Pairing of 9 active electrons in levels of a periodic 4×6 tight-binding lattice: quasi-spin bounds

Above four frozen levels, the model keeps three levels at ε = 0, 1, 2 (in model units), with room for 2, 6, 2 time-reversed pairs. Of the 9 electrons, one in level 1 stays unpaired (seniority 1), and its fixed energy 0 is left out. With p_j pairs in level j, and S₊ = Σ S_j₊ creating a pair in any state,
H = 2 p₂ + 4 p₃ − G S₊S₋, G = 0.6.
Bound the lowest energy E in this sector.

Bounds are rounded outwards (lower ones down, upper ones up), and the terms that go into them to the safe side. Gaps come from the printed numbers, unless stated otherwise.

Blocking leaves Ω = 1, 6, 2 places for 4 pairs. The levels are quasi-spins 1/2, 3, 1, with S_j₊S_j₋ = p_j(Ω_j − p_j + 1). The Fermi sea p = (1, 3, 0) gives E ≤ 6 − 0.6·(1·1 + 3·4) = −1.8. The total quasi-spin is ≤ 9/2, so its Casimir gives S₊S₋ ≤ 4·6 = 24 and E ≥ 6 − 0.6·24 = −8.4. The state φ that attains 24 fills each level to 4/9, and has energy (4/9)·20 − 14.4 ≤ −5.51.

Cauchy–Schwarz. Here the hole ordering S₊S₋ = S₋S₊ − 1 does better. With weights w = 0.15, 0.6, 0.25 of sum 1, S₋S₊ ≤ Σ S_j₋S_j₊/w_j, so H ≥ Σ f_j(p_j) + 0.6 with convex f_j:
f₁ = −(0.6/0.15)(p + 1)(1 − p), increments 4.00
f₂ = 2 p − (0.6/0.6)(p + 1)(6 − p), increments −2.00, 0, 2.00, 4.00, 6.00, 8.00
f₃ = 4 p − (0.6/0.25)(p + 1)(2 − p), increments 4.00, 8.80
The 4 smallest increments end at 4.00 (next: 4.00) and give p = (1, 3, 0), so E ≥ 0 − 6 − 4.8 + 0.6 ≥ −10.20.

Pair vibrations (RPA). Close the lowest level, with one pair and energy 0. Let b = S_j₋/√Ω_j above and S_j₊/√Ω_j below. Then b†b is at most the number of excitations and [b, b†] ≤ 1, so Bogoliubov's sum of squares for true bosons, if stable, still bounds H from below. Give the bosons the coupling 0.092, and bound the other 0.508 of G by the Casimir. The modes solve
1/z + 6/(2 − z) + 2/(4 − z) = 1/0.092.
At z = 1.36 the left side is at most 0.736 + 9.375 + 0.758 < 1/0.092, so this chemical potential is stable, and the root below that is ≤ 0.141. Its shift from the closed level gives the zero-point energy, and the three extra pairs count at the chemical potential, so E ≥ 0 + 3·1.36 − (0.141 − 0) − 0.508·24 ≥ −8.26.

Two-level pieces. Write H as a sum of two pieces, each with one step of the spectrum and a share of G, so that E is at least the sum of their minima. With q pairs above level k, a piece is tridiagonal in q, for two quasi-spins that Perron–Frobenius makes maximal.
k | piece | quasi-spins | q | lowest ≥
1 | 2 q − 0.258 S₊S₋ | 1/2, 4 | 3 to 4 | 0.523
2 | 2 q − 0.342 S₊S₋ | 7/2, 1 | 0 to 2 | −6.938
Piece 1 has diagonal (1.098, 2.84) and off-diagonal −0.258·(√20). Shifted by −0.523, its pivots are 0.575, 0.0017 > 0.
Piece 2 has diagonal (−5.472, −3.814, −0.788) and off-diagonal −0.342·(√32, √30). Shifted by 6.938, its pivots are 1.47, 0.571, 0.0037 > 0.
Summing both, E ≥ −6.415.

Barta. No off-diagonal element of H is positive, so E is at least the least local energy Hψ/ψ of any ψ > 0. With the amplitude Π x_j^p_j on each placement of the 4 pairs, Hψ/ψ = Σ 2ε_j p_j − G[4 + (Σ p_j/x_j)(Σ (Ω_j − p_j) x_j)]. For x = 1, 0.677, 0.484, the five lowest of the 6 fillings p and the highest are
(0, 4, 0): 8 − 0.6·(4 + 5.9085·3.322) ≥ −6.177
(1, 3, 0): 6 − 0.6·(4 + 5.4314·2.999) ≥ −6.174
(0, 2, 2): 12 − 0.6·(4 + 7.08645·3.708) ≥ −6.166
(0, 3, 1): 10 − 0.6·(4 + 6.4975·3.515) ≥ −6.104
(1, 2, 1): 8 − 0.6·(4 + 6.0204·3.192) ≥ −5.931
(1, 1, 2): 10 − 0.6·(4 + 6.6094·3.385) ≥ −5.824
So E ≥ −6.177.

The projected BCS state (S₁₊ + 0.69 S₂₊ + 0.48 S₃₊)⁴|blocked⟩/4! has a squared norm of about 5.82, the t⁴ coefficient of (1 + t) (1 + 0.4761 t)⁶ (1 + 0.2304 t)². It has ⟨p⟩ ≈ 0.666, 2.78, 0.554 and, from unrounded values, Σ 2ε_j⟨p_j⟩ ≤ 7.77633 and ⟨S₊S₋⟩ ≥ 23.10252, so E ≤ 7.77633 − 0.6·23.10252 ≤ −6.0851. Barta's least and greatest local energies Hψ/ψ for a converged ψ > 0 (6 components, 10 ms) give −6.0856 ≤ E ≤ −6.0855, with ⟨p⟩ ≈ 0.666, 2.78, 0.555. That upper bound is a gain of 4.2855 on the sea, of which this projected state misses 0.0093%.

The column G = 0.6 gives the gap from each lower bound above to −6.0855, as a share of that gain. The other two use their own gains, and retuned, unrounded bounds.
method | G = 0.15 | G = 0.6 | G = 2.4 | time
Casimir | 299% | 54% | 12% | <1 ms
Cauchy–Schwarz | 252% | 96% | 75% | 40 ms
bosons | 263% | 51% | 11% | 40 ms
two-level pieces | 88% | 7.7% | 0.41% | 7 ms
Barta | 24% | 2.1% | 0.10% | 10 ms